Exactly solvable pieces for the spin-1 Heisenberg model on a bond-depleted body-centred cubic lattice, J = (1, 1, 1)

Spins 1 sit on an infinite body-centred cubic lattice with 2/5 of its bonds removed. Its 3D cell has five sites (A1 to A4, B), and A2(−1,0,0) is A2 shifted by (−1,0,0) cells. Each cell's twelve bonds form three symmetry classes:
class 1, J₁ = 1: A1–A2(−1,0,0), A1–A4, A2–A3(−1,0,0), A3–A4 (making chains)
class 2, J₂ = 1: A1–A2, A1–A4(−1,0,0), A2–A3, A3–A4(1,0,0) (making chains)
class 3, J₃ = 1: A1–B(0,−1,1), A2–B(0,0,1), A3–B, A4–B(0,−1,0) (making four-arm stars)
H = Σ J Sᵢ·Sⱼ counts each bond once, with ħ = 1. Bound the ground-state energy per site, e.

Decimal bounds are rounded outwards (lower ones down, upper ones up). Gaps and percentages come from the printed numbers.

Let cₖ be the mean of ⟨S·S⟩ over class k. The classes have 4/5, 4/5 and 4/5 bonds per site, so e = (4/5)c₁ + (4/5)c₂ + (4/5)c₃. An operator inequality on a small piece, averaged over its symmetry copies, constrains c₁, c₂ and c₃ in any state. Minimizing e under such constraints gives a lower bound. A piece's sites are numbered as listed, and a sum of spins shares its letter with its quantum number.

Single bonds allow −2 ≤ c₁, c₂, c₃ ≤ 1, so e ≥ −24/5, with the optimum c = (−2, −2, −2).

Stars.
(a) On the four-arm star {B, A3, A2(0,0,−1), A4(0,1,0), A1(0,1,−1)}, K = S₂+S₃+S₄+S₅ and T = S₁+K give S₁·K = (1/2)T(T+1) − (1/2)K(K+1) − 1, with minimum −5 at (K, T) = (4, 3) (next −4 at (3, 2), then −3 at (2, 1)). Its four bonds of class 3 give 4c₃ ≥ −5, which the last optimum's −8 violates.
(b) On the five-arm star {A1, A2, A4, A2(−1,0,0), A4(−1,0,0), B(0,−1,1)}, K = S₂+…+S₆ and T = S₁+K give S₁·K = (1/2)T(T+1) − (1/2)K(K+1) − 1, with minimum −6 at (K, T) = (5, 4) (next −5 at (4, 3), then −4 at (3, 2)). Its bonds 1–3, 1–4 (class 1), 1–2, 1–5 (class 2) and 1–6 (class 3) give 2c₁ + 2c₂ + c₃ ≥ −6, which the last optimum's −10 violates.
By (a) and (b), e = (1/10)(4c₃) + (2/5)(2c₁ + 2c₂ + c₃) ≥ −1/2 − 12/5 = −29/10, now at c = (−1, −11/8, −5/4).

Complete multipartite pieces.
(c) On the complete bipartite graph of 2 + 4 sites {A1, A3(−1,0,0), A2, A4, A2(−1,0,0), A4(−1,0,0)}, K = S₁+S₂, L = S₃+S₄+S₅+S₆ and T = K+L give K·L = (1/2)T(T+1) − (1/2)L(L+1) − (1/2)K(K+1), with minimum −10 at (K, L, T) = (2, 4, 2) (next −8 at (2, 3, 1)). Its bonds 1–4, 1–5, 2–3, 2–6 (class 1) and 1–3, 1–6, 2–4, 2–5 (class 2) give 4c₁ + 4c₂ ≥ −10, which the last optimum's −19/2 satisfies.
They gain nothing, as c = (−1, −11/8, −5/4) still satisfies the one inequality kept for these pieces.

Trial states give upper bounds.
Put A2, A4 and B down and A1 and A3 up, reversing with each step along the second or third axis. Then 4 of 4, 4 of 4 and 4 of 4 bonds are antiparallel, so c = (−1, −1, −1) and e ≤ −12/5 = −2.4.
On each antiparallel bond, with i up and j down, now apply exp(−2iθ SˣᵢSʸⱼ), and write s = sin θ, u = cos θ. These gates commute, and a partner of spin S shortens a site's mean spin by u^(2S). Summing 2S over a site's partners gives m = 10 (A1, A2, A3, A4) and 8 (B). With g = uᵐ⁻¹, a gated bond's ⟨S·S⟩ is multiplied by gᵢgⱼ + s(gᵢ + gⱼ):
  c₁ = −u¹⁸ − 2su⁹
  c₂ = −u¹⁸ − 2su⁹
  c₃ = −u¹⁶ − su⁷ − su⁹
At s = 0.11, c ≈ (−1.1045, −1.1045, −1.1167) and e ≤ −2.6605.

Each row keeps the pieces above it, except in the last column. Gaps run from the exact fractions above to the −2.6605 of the gated state, relative to its magnitude.
pieces added | inequalities kept for these pieces (the strongest for each left side) | e ≥ | gap | e ≥ from these and single bonds
single bonds | 6 | −4.8000 | 80% | −4.8000
stars | 14 | −2.9000 | 9.0% | −2.9000
complete multipartite pieces | 1 | −2.9000 | 9.0% | −3.6000
The last column also rests on:
  for complete multipartite pieces, e = (4/5)c₃ + (1/5)(4c₁ + 4c₂) ≥ −8/5 − 2 = −18/5
Of the inequalities kept in all rows together, twelve aren't printed above, as no bound in the table needs them.

So −2.9000 ≤ e ≤ −2.6605. The gated state leaves slack 0.5332 in (a) and 0.4653 in (b). Multiplied by 1/10 and 2/5, that is 22% and 78% of the gap of 0.2395. With e ≤ −2.6605, the inequalities above force c₁ ≤ −0.075; c₂ ≤ −0.075; −1.250 ≤ c₃ ≤ −0.825.

Varying J₃ alone needs no new inequality. The bound is then a broken line:
J₃ | optimal c | e ≥
0 to 1/2 | (−1, −3/2, −1) | −2 − (4/5)J₃
1/2 to 2 | (−11/8, −1, −5/4) | −19/10 − J₃